Which excitation classes a density-matrix bound needs: trisilane (H₃SiSiH₂SiH₃), (8e, 8o)

The model geometry is C2v, with these bond lengths in Å: Si1–Si2, Si2–Si3 2.31; Si1–H1, Si1–H2, Si3–H7, Si3–H8 1.47; Si1–H3, Si3–H6 1.46; Si2–H4, Si2–H5 1.47. Angles: Si3–Si2–Si1 116°, H4–Si2–Si1 109°, H3–Si1–Si2 114°, H1–Si1–Si2 112°. Dihedrals: H1–Si1–Si2–Si3 −59°, Si3–Si2–Si1–H3 180°, H4–Si2–Si1–H3 about −57°. H is the Coulomb Hamiltonian of 8 electrons in the 8 natural orbitals of a ¹A₁ CASSCF/cc-pVDZ solution, with 21 inner orbitals (9 a₁, 2 a₂, 4 b₁, 6 b₂) kept full. This finite model is defined by its integrals in double precision, and its lower bounds say nothing about the continuum.

Orbitals (C2v labels; main atomic weights):
1 (a₁): σ(Si–Si); Si1/Si3 3p 30%, Si2 3p 23%, Si2 3s 23%
2 (b₂): σ(Si–Si); Si2 3p 39%, Si1/Si3 3p 29%
3 (a₁): σ(Si1–H3, Si3–H6); H3/H6 1s 50%, Si1/Si3 3p 38%
4 (b₂): σ(Si1–H3, Si3–H6); H3/H6 1s 49%, Si1/Si3 3p 41%
5 (a₁): σ*(Si–Si, Si–H); Si1/Si3 3s 27%, H3/H6 1s 26%, Si1/Si3 3p 21%
6 (b₂): σ*(Si1–H3, Si3–H6); H3/H6 1s 38%, Si1/Si3 3p 31%
7 (a₁): σ*(Si–Si, Si–H); Si1/Si3 3p 47%, H3/H6 1s 17%, non-valence 13%
8 (b₂): σ*(Si–Si); Si1/Si3 3p 36%, Si2 3p 35%, non-valence 20%

The determinant Φ with occupations |22220000⟩ lies at −871.4308 hartree. E is H's lowest singlet eigenvalue, in millihartree (mEh) from there, and −E will be called the correlation energy. If operators are sorted by whether each index is filled or empty in Φ, which classes tighten the lower bound?

Energy bounds are rounded outwards (lower ones down, upper ones up). The gaps and percentages that follow come from the printed numbers.

⟨H⟩ is linear in the one- and two-electron density matrices (the moments), so its minimum under conditions that every state obeys is a lower bound, here certified in interval arithmetic. The minimizing moments are called the optimum. With annihilators a, occupations n = a†a and their total N, ⟨B†B⟩ ≥ 0 for any linear combination B of monomials aa (D), a†a† (Q) or a†a (G). For aaa (T1) or a†aa (T2), the three-electron terms cancel in ⟨B†B + BB†⟩ ≥ 0. The moments are spin-invariant, and obey the sum rules ⟨X(N − 8)⟩ = ⟨XS_z⟩ = 0 for X = 1 or a†a.

Full CI (900 ¹A₁ functions) gives a state Ψ with the leading weights |22220000⟩ 0.967, |22111100⟩ 0.0049, |22110110⟩ 0.0022, |11221001⟩ 0.0019, |22200200⟩ 0.0016, |22020200⟩ 0.0015 and occupations 1.986, 1.986, 1.981, 1.980, 0.026, 0.019, 0.013, 0.010. Ψ proves E ≤ −45.0255 and is numerically exact, so a lower bound's gap to that is its own slack. DQG gives E ≥ −47.34 in 0.2 s, a gap of 2.3145 mEh, or 5.1% of the correlation energy.

Write o for an annihilator on the filled orbitals 1, 2, 3 and 4, and v for one on the empty 5, 6, 7 and 8. The column Φ has ⟨B†B⟩, or ⟨B†B + BB†⟩, in Φ for a monomial B on distinct spin orbitals. Moments are uncertified. Barring one class of monomials from the B of DQG gives:
class | monomials | Φ | E ≥ without it | factor on the gap
oo (D) | C(8,2) = 28 | 1 | −48.83 | ×1.64
ov (D) | 8×8 = 64 | 0 | −47.86 | ×1.22
vv (D) | C(8,2) = 28 | 0 | −48.88 | ×1.67
o†o† (Q) | C(8,2) = 28 | 0 | −48.31 | ×1.42
o†v† (Q) | 8×8 = 64 | 0 | −47.58 | ×1.10
v†v† (Q) | C(8,2) = 28 | 1 | −48.30 | ×1.41
o†o (G) | 8×8 = 64 | 0 | −79.1 | ×14.7
o†v (G) | 8×8 = 64 | 0 | −89.6 | ×19.3
v†o (G) | 8×8 = 64 | 1 | −83.8 | ×16.8
v†v (G) | 8×8 = 64 | 0 | −81.5 | ×15.8

Without vv, the optimum violates D, for example on orbitals 2 [σ(Si–Si)], 7 [σ*(Si–Si, Si–H)] and 8 [σ*(Si–Si)]. Take B₁ = a₂↓a₂↑, B₂ = a₇↓a₇↑ and B₃ = a₈↓a₈↑.
rounded mean of | Ψ | optimum
B₁†B₁ = n₂↑n₂↓ | 0.9889 | 0.9892
B₂†B₂ = n₇↑n₇↓ | 0.0017 | 0.0035
B₃†B₃ = n₈↑n₈↓ | 0.0018 | 0.0026
B₁†B₂ = a†₂↑a†₂↓a₇↓a₇↑ | −0.0115 | −0.0105
B₁†B₃ = a†₂↑a†₂↓a₈↓a₈↑ | −0.0281 | −0.0428
B₂†B₃ = a†₇↑a†₇↓a₈↓a₈↑ | 0.0013 | −0.0028
For B = B₁ + 9B₂ + 13B₃, the last column gives ⟨B†B⟩ = 0.9892 + 81×0.0035 + 169×0.0026 − 18×0.0105 − 26×0.0428 − 234×0.0028 = −0.2449, against 0.7974 in Ψ.

Without o†o†, the optimum violates Q, for example on orbitals 2 [σ(Si–Si)], 4 [σ(Si1–H3, Si3–H6)] and 5 [σ*(Si–Si, Si–H)]. Take B₁ = a†₅↑a†₅↓, B₂ = a†₄↑a†₄↓ and B₃ = a†₂↑a†₂↓.
rounded mean of | Ψ | optimum
B₁†B₁ = (1−n₅↑)(1−n₅↓) = 1 − n₅↑ − n₅↓ + n₅↑n₅↓ | 0.9801 | 0.9831
B₂†B₂ = (1−n₄↑)(1−n₄↓) = 1 − n₄↑ − n₄↓ + n₄↑n₄↓ | 0.0043 | 0.0057
B₃†B₃ = (1−n₂↑)(1−n₂↓) = 1 − n₂↑ − n₂↓ + n₂↑n₂↓ | 0.0033 | 0.0043
B₁†B₂ = a₅↓a₅↑a†₄↑a†₄↓ = a†₄↑a†₄↓a₅↓a₅↑ | −0.0366 | −0.0468
B₁†B₃ = a₅↓a₅↑a†₂↑a†₂↓ = a†₂↑a†₂↓a₅↓a₅↑ | −0.0371 | −0.0537
B₂†B₃ = a₄↓a₄↑a†₂↑a†₂↓ = a†₂↑a†₂↓a₄↓a₄↑ | 0.0018 | −0.0020
For B = B₁ + 6B₂ + 8B₃, the last column gives ⟨B†B⟩ = 0.9831 + 36×0.0057 + 64×0.0043 − 12×0.0468 − 16×0.0537 − 96×0.0020 = −0.1493, against 0.4861 in Ψ.

Without o†v, the optimum violates G, for example on orbitals 3, 4 [σ(Si1–H3, Si3–H6)], 5 [σ*(Si–Si, Si–H)] and 6 [σ*(Si1–H3, Si3–H6)]. Take B₁ = a†₅↑a₃↑, B₂ = a†₄↑a₆↑ and B₃ = a†₄↓a₆↓.
rounded mean of | Ψ | optimum
B₁†B₁ = n₃↑(1−n₅↑) = n₃↑ − n₃↑n₅↑ | 0.9814 | 0.9758
B₂†B₂ = (1−n₄↑)n₆↑ = n₆↑ − n₄↑n₆↑ | 0.0039 | 0.0164
B₃†B₃ = (1−n₄↓)n₆↓ = n₆↓ − n₄↓n₆↓ | 0.0039 | 0.0164
B₁†B₂ = a†₃↑a₅↑a†₄↑a₆↑ = a†₃↑a†₄↑a₆↑a₅↑ | −0.0050 | −0.1010
B₁†B₃ = a†₃↑a₅↑a†₄↓a₆↓ = a†₃↑a†₄↓a₆↓a₅↑ | −0.0373 | −0.0899
B₂†B₃ = a†₆↑a₄↑a†₄↓a₆↓ = −a†₄↓a†₆↑a₆↓a₄↑ | 0.0003 | −0.0006
For B = B₁ + 5B₂ + 4B₃, the last column gives ⟨B†B⟩ = 0.9758 + 25×0.0164 + 16×0.0164 − 10×0.1010 − 8×0.0899 − 40×0.0006 = −0.1050, against 0.8049 in Ψ.

Now add one three-index class to DQG. An eigenvalue is the least value of a condition's mean square over B with coefficients of norm 1, here at the DQG optimum (– if above −10⁻⁵).
class | monomials | Φ | eigenvalue | E ≥ | gap closed
ooo (T1) | C(8,3) = 56 | 1 | – | −47.34 | 0%
oov (T1) | C(8,2)×8 = 224 | 0 | −0.0022 | −46.605 | 32%
ovv (T1) | 8×C(8,2) = 224 | 0 | −0.0022 | −46.562 | 34%
vvv (T1) | C(8,3) = 56 | 1 | – | −47.34 | 0%
o†oo (T2) | 8×C(8,2) = 224 | 0 | −0.0013 | −47.31 | 1.3%
o†ov (T2) | 8×8×8 = 512 | 0 | −0.0025 | −46.643 | 30%
o†vv (T2) | 8×C(8,2) = 224 | 1 | – | −47.34 | 0%
v†oo (T2) | 8×C(8,2) = 224 | 1 | – | −47.34 | 0%
v†ov (T2) | 8×8×8 = 512 | 0 | −0.0021 | −46.668 | 29%
v†vv (T2) | 8×C(8,2) = 224 | 0 | −0.0015 | −47.29 | 2.2%

Within ovv, the DQG optimum violates T1, for example on orbitals 1 [σ(Si–Si)], 3 [σ(Si1–H3, Si3–H6)], 5 [σ*(Si–Si, Si–H)], 6 [σ*(Si1–H3, Si3–H6)] and 7 [σ*(Si–Si, Si–H)]. Take B₁ = a₇↑a₆↑a₁↑, B₂ = a₆↑a₅↑a₁↑ and B₃ = a₆↑a₅↑a₃↑ (braces are anticommutators).
rounded mean of | Ψ | DQG
{B₁†, B₁} = n₁↑n₆↑n₇↑ + (1−n₁↑)(1−n₆↑)(1−n₇↑) = 1 − n₁↑ − n₆↑ − n₇↑ + n₁↑n₆↑ + n₁↑n₇↑ + n₆↑n₇↑ | 0.00450 | 0.00348
{B₂†, B₂} = n₁↑n₅↑n₆↑ + (1−n₁↑)(1−n₅↑)(1−n₆↑) | 0.00333 | 0.00245
{B₃†, B₃} = n₃↑n₅↑n₆↑ + (1−n₃↑)(1−n₅↑)(1−n₆↑) | 0.00213 | 0.00088
{B₁†, B₂} = −[n₁↑n₆↑ − (1−n₁↑)(1−n₆↑)]a†₇↑a₅↑ = (1 − n₁↑ − n₆↑)a†₇↑a₅↑ | −0.00235 | −0.00250
{B₁†, B₃} = −[n₆↑ + (1−n₆↑)]a†₁↑a†₇↑a₅↑a₃↑ = −a†₁↑a†₇↑a₅↑a₃↑ | 0.00158 | 0.00154
{B₂†, B₃} = [n₅↑n₆↑ − (1−n₅↑)(1−n₆↑)]a†₁↑a₃↑ = −(1 − n₅↑ − n₆↑)a†₁↑a₃↑ | −0.00078 | 0.00015
For B = B₁ + B₂ − B₃, the last column gives ⟨B†B + BB†⟩ = 0.00348 + 0.00245 + 0.00088 − 2×0.00250 − 2×0.00154 − 2×0.00015 = −0.00157, against 0.00366 in Ψ. Alone, this 3×3 block gains next to nothing.

Two classes in the same B also bring their cross terms. The best six of the 21 pairs within T1 or T2:
pair | their separate shares | E ≥ | gap closed
o†vv with v†ov | 0% and 29% | −45.982 | 59%
ooo with ovv | 0% and 34% | −46.093 | 54%
oov with ovv | 32% and 34% | −46.105 | 53%
o†ov with v†vv | 30% and 2.2% | −46.118 | 53%
o†oo with v†ov | 1.3% and 29% | −46.128 | 52%
o†ov with v†oo | 30% and 0% | −46.136 | 52%

Across o†vv and v†ov, the DQG optimum violates T2, for example on orbitals 2 [σ(Si–Si)], 4 [σ(Si1–H3, Si3–H6)], 6 [σ*(Si1–H3, Si3–H6)] and 8 [σ*(Si–Si)]. Take B₁ = a†₂↓a₈↓a₈↑, B₂ = a†₆↓a₈↓a₄↑ and B₃ = a†₆↓a₈↓a₂↑.
rounded mean of | Ψ | DQG
{B₁†, B₁} = (1−n₂↓)n₈↑n₈↓ + n₂↓(1−n₈↑)(1−n₈↓) = n₂↓ − n₂↓n₈↑ − n₂↓n₈↓ + n₈↑n₈↓ | 0.98909 | 0.99266
{B₂†, B₂} = n₄↑(1−n₆↓)n₈↓ + (1−n₄↑)n₆↓(1−n₈↓) | 0.00761 | 0.00413
{B₃†, B₃} = n₂↑(1−n₆↓)n₈↓ + (1−n₂↑)n₆↓(1−n₈↓) | 0.00405 | 0.00089
{B₁†, B₂} = −[n₈↓ + (1−n₈↓)]a†₆↓a†₈↑a₄↑a₂↓ = −a†₆↓a†₈↑a₄↑a₂↓ | 0.00760 | 0.00808
{B₁†, B₃} = [n₈↓ + (1−n₈↓)]a†₆↓a†₈↑a₂↓a₂↑ = a†₆↓a†₈↑a₂↓a₂↑ | 0.01291 | 0.00954
{B₂†, B₃} = [(1−n₆↓)n₈↓ − n₆↓(1−n₈↓)]a†₄↑a₂↑ = −(n₆↓ − n₈↓)a†₄↑a₂↑ | −0.00216 | −0.00196
For B = B₁ − 21B₂ − 44B₃, the last column gives ⟨B†B + BB†⟩ = 0.99266 + 441×0.00413 + 1936×0.00089 − 42×0.00808 − 88×0.00954 − 1848×0.00196 = −0.26393, against 6.73894 in Ψ. Alone, this 3×3 block gains next to nothing.

Across ooo and ovv, the DQG optimum violates T1, for example on orbitals 1, 2 [σ(Si–Si)], 3, 4 [σ(Si1–H3, Si3–H6)], 5 [σ*(Si–Si, Si–H)], 6 [σ*(Si1–H3, Si3–H6)], 7 [σ*(Si–Si, Si–H)] and 8 [σ*(Si–Si)]. Take B₁ = a₄↑a₂↑a₁↑, B₂ = a₇↑a₅↑a₃↑, B₃ = a₆↑a₅↑a₄↑ and B₄ = a₈↑a₅↑a₂↑, with {B₁†, B₂} = 0.
rounded mean of | Ψ | DQG
{B₁†, B₁} = n₁↑n₂↑n₄↑ + (1−n₁↑)(1−n₂↑)(1−n₄↑) = 1 − n₁↑ − n₂↑ − n₄↑ + n₁↑n₂↑ + n₁↑n₄↑ + n₂↑n₄↑ | 0.97607 | 0.97861
{B₂†, B₂} = n₃↑n₅↑n₇↑ + (1−n₃↑)(1−n₅↑)(1−n₇↑) | 0.00398 | 0.00243
{B₃†, B₃} = n₄↑n₅↑n₆↑ + (1−n₄↑)(1−n₅↑)(1−n₆↑) | 0.00298 | 0.00222
{B₄†, B₄} = n₂↑n₅↑n₈↑ + (1−n₂↑)(1−n₅↑)(1−n₈↑) | 0.00196 | 0.00065
{B₁†, B₃} = [n₄↑ + (1−n₄↑)]a†₁↑a†₂↑a₆↑a₅↑ = a†₁↑a†₂↑a₆↑a₅↑ | 0.00528 | 0.01765
{B₁†, B₄} = −[n₂↑ + (1−n₂↑)]a†₁↑a†₄↑a₈↑a₅↑ = −a†₁↑a†₄↑a₈↑a₅↑ | −0.00233 | 0.00649
{B₂†, B₃} = [n₅↑ + (1−n₅↑)]a†₃↑a†₇↑a₆↑a₄↑ = a†₃↑a†₇↑a₆↑a₄↑ | −0.00248 | −0.00190
{B₂†, B₄} = [n₅↑ + (1−n₅↑)]a†₃↑a†₇↑a₈↑a₂↑ = a†₃↑a†₇↑a₈↑a₂↑ | 0.00004 | 0.00027
{B₃†, B₄} = [n₅↑ + (1−n₅↑)]a†₄↑a†₆↑a₈↑a₂↑ = a†₄↑a†₆↑a₈↑a₂↑ | −0.00103 | −0.00093
For B = B₁ − 15B₂ − 25B₃ − 25B₄, the last column gives ⟨B†B + BB†⟩ = 0.97861 + 225×0.00243 + 625×0.00222 + 625×0.00065 − 50×0.01765 − 50×0.00649 − 750×0.00190 + 750×0.00027 − 1250×0.00093 = −0.27289, against 1.69407 in Ψ. Alone, this 4×4 block gains next to nothing.

From the best pair, classes are added according to the eigenvalue that they expose at the last optimum.
added | eigenvalue | spin-adapted operators | E ≥ | gap over −E | DQG gap closed | seconds
o†vv, v†ov | −0.0038 | 280 | −45.982 | 2.1% | 59% | 0.5
o†oo | −0.00093 | 368 | −45.552 | 1.2% | 77% | 0.7
o†ov | −0.00087 | 560 | −45.251 | 0.50% | 90% | 1.9
v†vv | −0.00009 | 648 | −45.1276 | 0.23% | 96% | 2.9
v†oo | −0.00003 | 736 | −45.0459 | 0.045% | 99.1% | 3.6
ooo, oov, ovv, vvv | not calculated | 960 | −45.0459 | 0.045% | 99.1% | 4.2

With 29% of the operators, o†vv and v†ov bring 59% of what all of T1 and T2 bring.